Lattice gas on the hcp lattice, with a hard core, V₃, V₄, V₄′ and V₅

The infinite hcp lattice consists of the integer points (x, y, z) with x − y ≡ 0 mod 3 for even z and x − y ≡ 1 mod 3 for odd z, with metric R² = x² + xy + y² + 2z². Each site has an occupation n = 0 or 1, and H = Σ V nᵢnⱼ, counting each pair once, with couplings labelled by symmetry class. No two particles may form a pair of class 1, 1′ or 2.

class | R² | example | pairs per site
1 | 3 | (0,0,0) to (1,1,0), Δz = 0 | 3
1′ | 3 | (0,0,0) to (1,0,1), Δz = ±1 | 3
2 | 6 | (0,0,0) to (0,2,1) | 3
3 | 8 | (0,0,0) to (0,0,2) | 1
4 | 9 | (0,0,0) to (2,1,1), Δz = ±1 | 6
4′ | 9 | (0,0,0) to (3,0,0), Δz = 0 | 3
5 | 11 | (0,0,0) to (1,1,2) | 6

Bound the least energy per site E₀ at each density θ from 0 to close packing, for (V₃, V₄, V₄′, V₅) = (8, 3, 3, −1), (−8, 3, 4, 3), (−3, 2, 2, −1), (2, 1, −1, 1), (12, 6, −7, 3), (20, 21, 16, 3), (8, 8, 3, 7), (20, 11, 2, 10) and (20, 18, 3, 7).

With spatial averages θ = ⟨n⟩ and P = ⟨nᵢnⱼ⟩, the energy per site is E = V₃P₃ + 6V₄P₄ + 3V₄′P₄′ + 6V₅P₅. An inequality that holds in every state of a small cluster can be averaged over all the cluster's symmetry images. That makes it a linear constraint on these moments in any configuration, periodic or not. Below, a, b, c, … are the values on a cluster's sites, in order, and brackets give the classes of their pairs. Coexisting domains of two structures attain the chord between their points (θ, E). Kanamori's method proves a chord to be E₀ by writing E minus the chord as a sum of nonnegative terms.

For (8, 3, 3, −1), E = 8P₃ + 18P₄ + 9P₄′ − 6P₅. A search of periodic cells suggests these structures, with moments (θ, P₃, P₄, P₄′, P₅):
I: the empty lattice; (0, 0, 0, 0, 0); E = 0
II: particles only at (0,0,0), with periods (1,1,2), (1,1,−2), (−2,4,0) (8-site cell, space group Fmm2); (1/8, 0, 0, 0, 1/24); E = −1/4
III: particles only where 2x − z ≡ 1 mod 6 (6-site cell, space group R32); (1/6, 0, 0, 1/6, 1/12); E = 1

On the 6-site cluster a (2,−1,0), b (0,0,0), c (1,1,0), d (−1,2,0), e (0,0,2), f (1,1,2) [ab, ac, bc, bd, cd, ef excluded; be, cf in class 3; ad in 4′; ae, af, bf, ce, de, df in 5], the integer N = a+b+c+d−e−f has ⟨N⟩ = 2θ and ⟨N²⟩ = 6θ − 4P₃ + 2P₄′ − 12P₅, so N(N−1) ≥ 0 gives L₁ = 2θ − 2P₃ + P₄′ − 6P₅ ≥ 0.
Chord I–II is exact, as E + 2θ = L₁ + 10P₃ + 18P₄ + 8P₄′ ≥ 0.
On the 8-site cluster a (0,0,0), b (1,1,0), c (−1,2,0), d (0,3,0), e (1,0,1), f (−1,1,1), g (2,1,1), k (0,2,1), add these lines, whose means follow the arrows:
  −(a + b + c + d + e + f + g + k) → −8θ
  ag + cg + de + df → 4P₄
  ad + fg → 2P₄′
Over 15 allowed states the least sum is −1, so L₂ = 1 − 8θ + 4P₄ + 2P₄′ ≥ 0.
Chord II–III is exact, as E − (30θ − 4) = L₁ + 4L₂ + 10P₃ + 2P₄ ≥ 0.
On the tetrahedron a (0,0,0), b (0,3,0), c (1,0,1), d (−1,1,1) [ac, ad, cd excluded; bc, bd in 4; ab in 4′], N = a−b+c+d has ⟨N⟩ = 2θ and ⟨N²⟩ = 4θ − 4P₄ − 2P₄′, so N(N−1) ≥ 0 gives L₃ = θ − 2P₄ − P₄′ ≥ 0.
Also 1/6 − θ = (1/6)L₂ + (1/3)L₃, so III is close-packed.

So at chemical potential μ the ground state has θ = 1/8 for −2 < μ < 30. A linear program at fixed θ also bounds E₀, starting from the range that the one-site moment leaves each term alone (Fréchet's inequalities). The table gives its bound at the θ of II and III as larger clusters are admitted, and the worst gap there, relative to |E| = 1 of III.

θ | 1/8 | 1/6 | gap
each term alone (Fréchet) | −3/4 | −1 | 200%
plus L on ≤ 4 sites | −3/4 | −1 | 200%
plus L on ≤ 6 sites | −1/4 | −1/3 | 133%
plus L on ≤ 8 sites | −1/4 | 1 | 0

For (−8, 3, 4, 3), E = −8P₃ + 18P₄ + 12P₄′ + 18P₅. The candidates are:
I: θ = 0, E = 0
IV: particles only at (1,0,1), with periods (0,0,2), (2,2,0), (−2,4,0) (8-site cell, space group P-6m2); (1/8, 1/8, 0, 0, 0); E = −1
V: particles only where 4x − y ≡ 0, 7 mod 18 (12-site cell, space group P2₁/m); (1/6, 1/6, 1/12, 0, 0); E = 1/6

Chord I–IV is exact, as E + 8θ = 4L₁ + 18P₄ + 8P₄′ + 42P₅ ≥ 0.
On (0,0,0), (0,0,2) [in class 3], L₄ = ⟨b(1−a)⟩ = θ − P₃ ≥ 0.
Chord IV–V is exact, as E − (28θ − 9/2) = (9/2)L₂ + 8L₄ + 3P₄′ + 18P₅ ≥ 0.
So θ = 1/8 for −8 < μ < 28.

For (−3, 2, 2, −1), E = −3P₃ + 12P₄ + 6P₄′ − 6P₅. The candidates are:
I: θ = 0, E = 0
IV: θ = 1/8, E = −3/8
III: θ = 1/6, E = 1/2

Chord I–IV is exact, as E + 3θ = L₁ + L₄ + 12P₄ + 5P₄′ ≥ 0.
On the tetrahedron a (0,0,0), b (1,1,0), c (−1,2,0), d (0,0,2) [ab, ac, bc excluded; ad in 3; bd, cd in 5], N = a+b+c−d has ⟨N⟩ = 2θ and ⟨N²⟩ = 4θ − 2P₃ − 4P₅, so N(N−1) ≥ 0 gives L₅ = θ − P₃ − 2P₅ ≥ 0.
Chord IV–III is exact, as E − (21θ − 3) = 3L₂ + 3L₅ ≥ 0.
So θ = 1/8 for −3 < μ < 21. At θ = 1/6 the linear program's bound, with Fréchet's inequalities always kept, drops from 1/2 to −1/2 without L₂ and 1/3 without L₅. No other single L matters there.

For (2, 1, −1, 1), E = 2P₃ + 6P₄ − 3P₄′ + 6P₅. The candidates are:
I: θ = 0, E = 0
VI: particles only at (0,0,0), (0,2,3), with periods (3,0,0), (0,3,0), (0,0,6) (18-site cell, space group Cmcm); (1/9, 0, 0, 1/9, 0); E = −1/3
VII: particles only where 2x + 3z ≡ 1 mod 6 (6-site cell, space group P-62m); (1/6, 1/6, 0, 1/6, 0); E = −1/6

Chord I–VI is exact, as E + 3θ = 3L₃ + 2P₃ + 12P₄ + 6P₅ ≥ 0.
On a (0,0,0), b (1,1,0), c (−1,2,0), d (1,0,1), e (−1,1,1), f (0,2,1), g (0,0,2), k (1,1,2), l (−1,2,2), add:
  −(a + b + c + d + e + f + g + k + l) → −9θ
  ag + bk + cl → 3P₃
  ak + al + bg + bl + cg + ck → 6P₅
Over 19 allowed states the least sum is −1, so L₆ = 1 − 9θ + 3P₃ + 6P₅ ≥ 0.
Chord VI–VII is exact, as E − (3θ − 2/3) = 3L₃ + (2/3)L₆ + 12P₄ + 2P₅ ≥ 0.
So θ = 1/9 for −3 < μ < 3.

For (12, 6, −7, 3), E = 12P₃ + 36P₄ − 21P₄′ + 18P₅. The candidates are:
I: θ = 0, E = 0
VI: θ = 1/9, E = −7/3
III: θ = 1/6, E = −2

Chord I–VI is exact, as E + 21θ = 21L₃ + 12P₃ + 78P₄ + 18P₅ ≥ 0.
Chord VI–III is exact, as E − (6θ − 3) = 21L₃ + 3L₆ + 3P₃ + 78P₄ ≥ 0.
So θ = 1/9 for −21 < μ < 6.

For (20, 21, 16, 3), E = 20P₃ + 126P₄ + 48P₄′ + 18P₅. The candidates are:
I: θ = 0, E = 0
VIII: particles only at (0,0,0), (1,0,3), with periods (2,2,0), (−2,4,0), (0,0,6) (24-site cell, space group Cmcm); (1/12, 0, 0, 0, 0); E = 0
II: θ = 1/8, E = 3/4
III: θ = 1/6, E = 19/2

Chord I–VIII is exact, as E = 20P₃ + 126P₄ + 48P₄′ + 18P₅ ≥ 0.
On a (1,0,−1), b (2,1,−1), c (0,2,−1), d (1,3,−1), e (0,0,0), f (3,0,0), g (1,1,0), k (−1,2,0), l (2,2,0), m (0,3,0), o (1,0,1), p (−1,1,1), r (2,1,1), s (0,2,1), t (1,3,1), add:
  t − (a + b + c + d + e + f + g + k + l + m + o + r + s) → −12θ
  ao + br + cs + dt → 4P₃
  al + am + be + bk + cf + df + dk + er + fs + ft + kr + lo + mo − kt → 12P₄
  ad + ef + em + fm + kl → 5P₄′
  2ap + ar + as + bo + bs + bt + co + cp + cr + dr + ds → 12P₅
  el + fk − 2pt → 0, in a further class 6, with R² = 12
  de − et → 0, in a further class 7, with R² = 15
  do − at → 0, in a further class 8, with R² = 17
Over 114 allowed states the least sum is −1, so L₇ = 1 − 12θ + 4P₃ + 12P₄ + 5P₄′ + 12P₅ ≥ 0.
Chord VIII–II is exact, as E − (18θ − 3/2) = (3/2)L₇ + 14P₃ + 108P₄ + (81/2)P₄′ ≥ 0.
On a (0,0,0), b (1,1,0), c (−1,2,0), d (0,−1,1), e (1,0,1), f (−1,1,1), g (0,2,1), k (0,0,2), l (1,1,2), m (−1,2,2), add:
  −(a + b + c + d + e + f + g + k + l + m) → −10θ
  ak + bl + cm → 3P₃
  bd + cd + dl + dm → 4P₄
  dg → P₄′
  al + am + bk + bm + ck + cl → 6P₅
Over 29 allowed states the least sum is −1, so L₈ = 1 − 10θ + 3P₃ + 4P₄ + P₄′ + 6P₅ ≥ 0.
Chord II–III is exact, as E − (210θ − 51/2) = (45/2)L₂ + 3L₈ + 11P₃ + 24P₄ ≥ 0.
So θ = 1/12 for 0 < μ < 18 and θ = 1/8 for 18 < μ < 210. At θ = 1/6 the linear program's bound drops from 19/2 to 103/12 without L₂. No other single L matters there.

For (8, 8, 3, 7), E = 8P₃ + 48P₄ + 9P₄′ + 42P₅. The candidates are:
I: θ = 0, E = 0
VIII: θ = 1/12, E = 0
IV: θ = 1/8, E = 1
VII: θ = 1/6, E = 17/6

Chord I–VIII is exact, as E = 8P₃ + 48P₄ + 9P₄′ + 42P₅ ≥ 0.
On a (1,0,−1), b (−1,1,−1), c (2,1,−1), d (0,2,−1), e (1,3,−1), f (2,−1,0), g (0,0,0), k (3,0,0), l (1,1,0), m (−1,2,0), o (2,2,0), p (0,3,0), r (1,0,1), s (−1,1,1), t (2,1,1), u (0,2,1), v (1,3,1), add:
  −(f + k) − 2(a + c + d + g + l + m + o + p + r + t + u) → −24θ
  2(ar + ct + du) + bs + ev → 8P₃
  2(ao + ap + cg + cm + gt + mt + or + pr) + bf + df + dk + ek + fs + fu + ku + kv → 24P₄
  2(gp + mo) + fm + fo + gk + kp → 8P₄′
  2(as + at + au + br + cr + cu + cv + dr + dt + et) + bu + ds + dv + eu → 24P₅
  2go + fp + km − 2(be + sv) → 0, in class 6
Over 197 allowed states the least sum is −2, so L₉ = 1 − 12θ + 4P₃ + 12P₄ + 4P₄′ + 12P₅ ≥ 0.
Chord VIII–IV is exact, as E − (24θ − 2) = 2L₉ + 24P₄ + P₄′ + 18P₅ ≥ 0.
On a (2,−1,0), b (0,0,0), c (1,1,0), d (−1,2,0), e (0,−1,1), f (1,0,1), g (−1,1,1), k (0,2,1), l (0,0,2), m (1,1,2), add:
  −(a + b + c + d + e + f + g + k + l + m) → −10θ
  bl + cm → 2P₃
  ag + ak + ce + de + em → 5P₄
  ad + ek → 2P₄′
  al + am + bm + cl + dl + dm → 6P₅
Over 30 allowed states the least sum is −1, so L₁₀ = 1 − 10θ + 2P₃ + 5P₄ + 2P₄′ + 6P₅ ≥ 0.
Chord IV–VII is exact, as E − (44θ − 9/2) = (1/2)L₂ + 4L₁₀ + 26P₄ + 18P₅ ≥ 0.
So θ = 1/12 for 0 < μ < 24 and θ = 1/8 for 24 < μ < 44.

For (20, 11, 2, 10), E = 20P₃ + 66P₄ + 6P₄′ + 60P₅. The candidates are:
I: θ = 0, E = 0
VIII: θ = 1/12, E = 0
VI: θ = 1/9, E = 2/3
VII: θ = 1/6, E = 13/3

Chord I–VIII is exact, as E = 20P₃ + 66P₄ + 6P₄′ + 60P₅ ≥ 0.
On a (0,0,−2), b (2,−2,−1), c (0,−1,−1), d (−2,0,−1), e (1,0,−1), f (−1,1,−1), g (0,2,−1), k (3,−3,0), l (1,−2,0), m (−1,−1,0), o (2,−1,0), p (−3,0,0), r (0,0,0), s (−2,1,0), t (1,1,0), u (−1,2,0), v (0,3,0), w (2,−2,1), β (0,−1,1), γ (−2,0,1), ζ (1,0,1), η (−1,1,1), κ (0,2,1), ξ (0,0,2), add:
  4(k + p + v) − 4(b + d + g + w + γ + κ) − 8(l + m + o + s + t + u) − 12(c + e + f + r + β + ζ + η) → −144θ
  12(ar + cβ + eζ + fη + rξ) + 4(bw + dγ + gκ) → 72P₃
  8(ct + cu + em + es + fl + fo + lη + mζ + oη + sζ + tβ + uβ) + 4(bm + bt + dl + du + go + gs + lγ + mw + oκ + sκ + tw + uγ) → 144P₄
  4(bf + cg + de + ls + lt + mo + mu + ou + st + wη + βκ + γζ) − 4(kr + pr + rv) → 36P₄′
  12(cζ + cη + eβ + eη + fβ + fζ) + 4(bβ + bζ + cw + cγ + dβ + dη + ew + eκ + fγ + fκ + gζ + gη) + 3(al + am + ao + as + at + au + lξ + mξ + oξ + sξ + tξ + uξ) → 156P₅
  4(lu + mt + os) − 2(km + kt + lp + ov + pu + sv) → 0, in class 6
  4(bη + cκ + dζ + eγ + fw + gβ) − 4(ak + ap + av + kξ + pξ + vξ) → 0, in class 8
Over 1,316 allowed states the least sum is −12, so L₁₁ = 1 − 12θ + 6P₃ + 12P₄ + 3P₄′ + 13P₅ ≥ 0.
Chord VIII–VI is exact, as E − (24θ − 2) = 2L₁₁ + 8P₃ + 42P₄ + 34P₅ ≥ 0.
Chord VI–VII is exact, as E − (66θ − 20/3) = (2/3)L₆ + 6L₈ + 42P₄ + 20P₅ ≥ 0.
So θ = 1/12 for 0 < μ < 24 and θ = 1/9 for 24 < μ < 66.

For (20, 18, 3, 7), E = 20P₃ + 108P₄ + 9P₄′ + 42P₅. The candidates are:
I: θ = 0, E = 0
VIII: θ = 1/12, E = 0
VI: θ = 1/9, E = 1
II: θ = 1/8, E = 7/4
VII: θ = 1/6, E = 29/6

Chord I–VIII is exact, as E = 20P₃ + 108P₄ + 9P₄′ + 42P₅ ≥ 0.
Chord VIII–VI is exact, as E − (36θ − 3) = 3L₁₁ + 2P₃ + 72P₄ + 3P₅ ≥ 0.
On a (1,0,−1), b (2,1,−1), c (0,2,−1), d (0,0,0), e (1,1,0), f (−1,2,0), g (2,2,0), k (0,3,0), l (1,0,1), m (−1,1,1), o (2,1,1), p (0,2,1), r (1,3,1), add:
  −2(a + b + c + d + e + f + g + k + l + o + p) → −22θ
  2(al + bo + cp) → 6P₃
  2(ag + ak + bd + bf + do + fo + gl + kl) → 16P₄
  2(dk + fg) → 4P₄′
  2(am + ao + ap + bl + bp + br + cl + co) + cm + cr → 18P₅
  2dg − 2mr → 0, in class 6
Over 64 allowed states the least sum is −2, so L₁₂ = 1 − 11θ + 3P₃ + 8P₄ + 2P₄′ + 9P₅ ≥ 0.
Chord VI–II is exact, as E − (54θ − 5) = L₈ + 4L₁₂ + 5P₃ + 72P₄ ≥ 0.
Chord II–VII is exact, as E − (74θ − 15/2) = (5/6)L₂ + 6L₈ + (2/3)L₁₂ + (226/3)P₄ ≥ 0.
So θ = 1/12 for 0 < μ < 36, θ = 1/9 for 36 < μ < 54 and θ = 1/8 for 54 < μ < 74.

The searches whose results were kept took 1 s, with candidate clusters and inequalities already listed.